Delsarte–Yudin bounds for 49 pure states on ℂP³ with the Gaussian core exp(−8r²)

N = 49 pure states of a system with 4 levels act as classical particles. Unit vectors x and y have the distance r = √(1 − |⟨x,y⟩|²). The energy E sums exp(−8r²) over all 1176 pairs, and E₀ is its minimum.

Bounds are rounded outwards (lower ones down, upper ones up). Gaps come from the printed bounds, and shares of the gap are rounded so that they add up.

With t = |⟨x,y⟩|², a pair has f(t) = exp(8t − 8). The zonal polynomials of ℂP³ are P₁ = (4t − 1)/3, P₂ = (15t² − 10t + 1)/6, P₃ = (56t³ − 63t² + 18t − 1)/10, P₄ = (210t⁴ − 336t³ + 168t² − 28t + 1)/15, … By the addition theorem, each structure factor S_k = 1 + (2/49) Σ_pairs P_k(t) is a sum of squares. For h = Σ c_k P_k,
E = 1200.5 c₀ − 24.5 h(1) + Σ_pairs (f − h) + 24.5 Σ_(k≥1) c_k S_k,
so E₀ ≥ 1200.5 c₀ − 24.5 h(1) if h ≤ f and c₁, c₂, … ≥ 0.

Where should h touch f? The uniform moments are ⟨t^j⟩ = 1/4, 1/10, 1/20, 1/35, … If S₁ to S_m vanished, a particle's 48 partners would have Σ t^j = 49⟨t^j⟩ − 1 = 45/4, 39/10, 29/20, 2/5, … up to j = m. Rule m, the Gauss or Radau quadrature for these sums, puts w partners at each root t of a polynomial. As f's derivatives are nonnegative, its Hermite interpolant there is an h ≤ f. Each has c_k ≥ 0, and proves E₀ ≥ 24.5 Σ w f. The last column is the rule's own 1 + Σ w P_(m+1)(t), which no real configuration can make negative. All entries are calculated from the unrounded t and w.
m | polynomial | t (w) | f(t) | lower bound | S_(m+1)
1 | 64t − 15 | 0.234 (48) | 0.002187 | 2.57 | −3.2
2 | t(75t − 26) | 0 (15.55), 0.347 (32.45) | 0.0003355, 0.005371 | 4.398 | −0.55
3 | 165t² − 70t + 3 | 0.048 (20.74), 0.376 (27.26) | 0.0004940, 0.006785 | 4.782 | 2.0
At m = 4, the rule has a root outside (0, 1). Rule 3 has S₅ = 1.1, S₆ = 0.30, S₇ = 1.5, S₈ = 0.97, S₉ = 0.93, and nothing negative up to k = 16, so by duality those degrees add nothing.

For an explicit h of degree 3, round the nodes to 0.05, 0.05, 0.4, 0.4 (doubled where h is tangent). Calculated unrounded and shown to 6 decimals, f's divided differences are
order 0: 0.0005, 0.0005, 0.00823, 0.00823
order 1: 0.004004, 0.022084, 0.065838
order 2: 0.051657, 0.125012
order 3: 0.209585
h = 0.0005 + 0.004004(t − 0.05) + 0.051657(t − 0.05)² + 0.209585(t − 0.05)²(t − 0.4)
= 0.00022 + 0.007745t − 0.053135t² + 0.209585t³
= 0.007322 + 0.046608 P₁ + 0.073059 P₂ + 0.037426 P₃.
Here f − h = (t − 0.05)²(t − 0.4)² f⁽⁴⁾(ξ)/24 ≥ 0, h(1) = 0.164415 and E₀ ≥ 4.76.

The best of 1000 numerical descents has, numerically, 15 kinds of site, with t from 0.002 to 0.496. Its verified energy gives 4.782 ≤ E₀ ≤ 4.929. Relative to the upper bound, the gap is 48% at degree 1, 11% at 2 and 3.0% at 3.

Of the remaining gap of 0.147, Σ (f − h) supplies 68.6% (all shares are uncertified, and from unrounded values). Here the trial's pairs are assigned to the relaxed optimum's nearest shell in t:
r | partners, relaxed | partners, trial | share of gap
0.790 | 27.3 | 27.63 | 52.3%
0.976 | 20.7 | 20.37 | 16.3%
The S_k supply 31.4%. Forbidding P_k at degree 3 adds the last column to the relative gap. A 0 means zero within the solvers' tolerance.
k | c_k | relaxed S_k | trial S_k | share of gap | loss
1 | 0.0440 | 0 | 0.00053 | 0.4% | 85%
2 | 0.0668 | 0 | 0.0046 | 5.2% | 45%
3 | 0.0330 | 0 | 0.046 | 25.8% | 7.8%

No slack term can exceed the gap, so a ground state has every r ≥ 0.43 (by interval bounds on the last f − h; the trial's least is 0.710) and S₁ ≤ 0.147/(24.5c₁) ≤ 0.14.